Spin conditions in density-matrix bounds: BeN at 2.8 Å, (5e, 7o)

The bond is stretched from 1.62 to 2.8 Å. H is the Coulomb Hamiltonian of 5 electrons in the 7 natural orbitals of a CASSCF/def2-SVP solution, averaged equally over ⁴A₂ and ²A₂, with 3 inner orbitals (3 a₁) kept full. This finite model is defined by its integrals in double precision, and its lower bounds say nothing about the continuum.

Orbitals (C2v labels; main atomic weights; outer means beyond the valence shells):
1 (a₁): σ; Be 2s 66%, N 2p 32%
2 (a₁): σ*; N 2p 51%, Be 2s 31%
3 (b₁), 4 (b₂): N 2pπ
5 (a₁): σ*; Be 2p 81%, N 2p 17%
6 (b₁), 7 (b₂): outer N pπ

The determinant Φ with occupations |2111000⟩ and unpaired spins up lies at −68.8138 hartree. E is H's lowest quartet eigenvalue, in millihartree (mEh) from there, and −E will be called the correlation energy. How much does each way of imposing the spin tighten the lower bound, and can the bounds order the quartet and the doublet of this H?

Energy bounds are rounded outwards (lower ones down, upper ones up). The gaps and percentages that follow come from the printed numbers.

⟨H⟩ is linear in the one- and two-electron density matrices (the moments), so its minimum under conditions that every state obeys is a lower bound, here certified in interval arithmetic. The minimizing moments are called the optimum. With annihilators a, occupations n = a†a and their total N, ⟨B†B⟩ ≥ 0 for any linear combination B of monomials aa (D), a†a† (Q) or a†a (G). For aaa (T1) or a†aa (T2), the three-electron terms cancel in ⟨B†B + BB†⟩ ≥ 0. T2′ is ⟨B†B + CC†⟩ ≥ 0, where C is of type a†aa and B adds single annihilators to it.

Full CI (64 ⁴A₂ functions) gives a state Ψ with the leading weights |2111000⟩ 0.773, |1111100⟩ 0.098, |1211000⟩ 0.066, |2011100⟩ 0.033, |0111200⟩ 0.026, |2100011⟩ 0.0014 and occupations 1.781, 1.032, 0.997, 0.997, 0.186, 0.003, 0.003. Ψ proves E ≤ −88.731 and is numerically exact, so a lower bound's gap to that is its own slack. The lowest doublet (²A₂, led by |2111000⟩ 0.535, |1211000⟩ 0.169) is at most −40.249 and the lowest sextet (⁶A₂, led by |1111100⟩ 0.998, |1100111⟩ 0.0020) is at most 13.5.

With only ⟨X(N − 5)⟩ = 0, for X = 1 or a†a, every spin is admitted. ⟨X(S_z − 3/2)⟩ = 0 admits every S ≥ 3/2. ⟨S²⟩ = 15/4 on spin-averaged moments admits mixtures, such as 5/8 doublet and 3/8 sextet (5/8×3/4 + 3/8×35/4 = 15/4). Those trial states give 5/8×(−40.249) + 3/8×13.5 ≈ −20.1, which is above E, so this mixture does no harm. One can also fix ⟨S²⟩ together with any S_z of the quartet. In the top component, S_z = 3/2, which is Ψ's and has 4 ↑ and 1 ↓ electrons, ⟨S₋S₊⟩ = 15/4 − 3/2×5/2 = 0, so ⟨XS₊⟩ = 0 as well.

Lower bounds on E, with gaps over the correlation energy:
imposed | moments | DQG | DQG+T1 | DQG+T1+T2′ | seconds | ⟨S²⟩ at DQG
no spin | 209 | −96.09 (8.3%) | −93.33 (5.2%) | −89.020 (0.33%) | 0.2/0.4/1.7 | 3.15
S², averaged | 209 | −95.58 (7.7%) | −92.63 (4.4%) | −89.013 (0.32%) | 0.2/0.4/1.8 | 3.75
S_z = 3/2 alone | 503 | −89.267 (0.60%) | −88.845 (0.13%) | −88.738 (0.0079%) | 0.8/1.4/8.1 | 3.75
S², S_z = 1/2 | 503 | −93.65 (5.5%) | −91.37 (3.0%) | −88.900 (0.19%) | 0.6/1.3/7.1 | 3.75
S², S_z = 3/2, S₊ | 503 | −89.243 (0.58%) | −88.833 (0.11%) | −88.737 (0.0068%) | 0.8/1.7/8.2 | 3.75

The top component closes 93% of the averaged DQG gap. In a true quartet, the projection theorem gives that component's n↑, n↓ = n/2 ± 2/5 ⟨s·S⟩ for an orbital with occupation n and spin s. At the DQG optima (uncertified):
orbital | n↑, n↓ in Ψ | top component | averaged n | averaged ⟨s·S⟩ | implied n↑, n↓
1 | 0.947, 0.834 | 0.947, 0.834 | 1.782 | 0.091 | 0.927, 0.855
2 | 0.912, 0.120 | 0.913, 0.119 | 1.023 | 1.024 | 0.921, 0.102
3 | 0.996, 0.001 | 0.996, 0.001 | 1.005 | 1.281 | 1.015, −0.010
4 | 0.996, 0.001 | 0.996, 0.001 | 1.005 | 1.281 | 1.015, −0.010
5 | 0.142, 0.044 | 0.141, 0.045 | 0.176 | 0.078 | 0.119, 0.057
6 | 0.003, 0.000 | 0.003, 0.000 | 0.005 | −0.002 | 0.002, 0.003
7 | 0.003, 0.000 | 0.003, 0.000 | 0.005 | −0.002 | 0.002, 0.003
No quartet has n₃↑ = 1.015, n₃↓ = −0.010, n₄↑ = 1.015 or n₄↓ = −0.010.

Even in the top component, the DQG optimum violates T1, for example on orbitals 1 [σ] and 2, 5 [σ*]. Take B₁ = a₂↑a₁↓a₁↑ and B₂ = a₅↑a₂↑a₁↓ (braces are anticommutators).
rounded mean of | Ψ | DQG
{B₁†, B₁} = n₁↑n₁↓n₂↑ + (1−n₁↑)(1−n₁↓)(1−n₂↑) = 1 − n₁↑ − n₁↓ − n₂↑ + n₁↑n₁↓ + n₁↑n₂↑ + n₁↓n₂↑ | 0.7740 | 0.7749
{B₂†, B₂} = n₁↓n₂↑n₅↑ + (1−n₁↓)(1−n₂↑)(1−n₅↑) | 0.0260 | 0.0253
{B₁†, B₂} = [n₁↓n₂↑ − (1−n₁↓)(1−n₂↑)]a†₁↑a₅↑ = −(1 − n₁↓ − n₂↑)a†₁↑a₅↑ | −0.1411 | −0.1418
In the last column the cross term's size exceeds the Cauchy–Schwarz limit √(0.7749×0.0253) = 0.1400. For B = B₁ + 5B₂, ⟨B†B + BB†⟩ = 0.7749 + 25×0.0253 − 10×0.1418 = −0.0106, against 0.0130 in Ψ. Alone, this 2×2 block gives E ≥ −89.198, closing 8.8% of the gap.

There too, the DQG optimum violates T2, for example on orbitals 1 [σ], 3 [N 2pπ] and 6 [outer N pπ]. For B = a†₁↓a₆↑a₃↑, {B†, B} = (1−n₁↓)n₃↑n₆↑ + n₁↓(1−n₃↑)(1−n₆↑) = n₁↓ − n₁↓n₃↑ − n₁↓n₆↑ + n₃↑n₆↑ has the rounded mean 0.0000 in Ψ, but −0.0004 in that optimum. Alone, this inequality gives E ≥ −89.227, closing 3.1% of the gap.

With averaged moments, the DQG optimum violates T1, for example on orbitals 1 [σ] and 2, 5 [σ*]. For B = a₅↑a₂↑a₁↑, {B†, B} = n₁↑n₂↑n₅↑ + (1−n₁↑)(1−n₂↑)(1−n₅↑) = 1 − n₁↑ − n₂↑ − n₅↑ + n₁↑n₂↑ + n₁↑n₅↑ + n₂↑n₅↑ has the mean 0.001 in the averaged Ψ, but −0.020 in that optimum.

The doublet is bounded with averaged moments and ⟨S²⟩ = 3/4. With the top component's bounds and the two trial energies, that encloses its height above the quartet.
conditions | doublet ≥ | at least | at most
DQG | −71.0 | −71.0 − (−88.731) = 17.731 | −40.249 − (−89.243) = 48.994
DQG+T1 | −59.50 | −59.50 − (−88.731) = 29.231 | −40.249 − (−88.833) = 48.584
DQG+T1+T2′ | −41.287 | −41.287 − (−88.731) = 47.444 | −40.249 − (−88.737) = 48.488
DQG proves that the quartet is the lower of the two in these orbitals, and the last rung pins the splitting to a width of 1.044, or 2.2% of the trial energies' difference.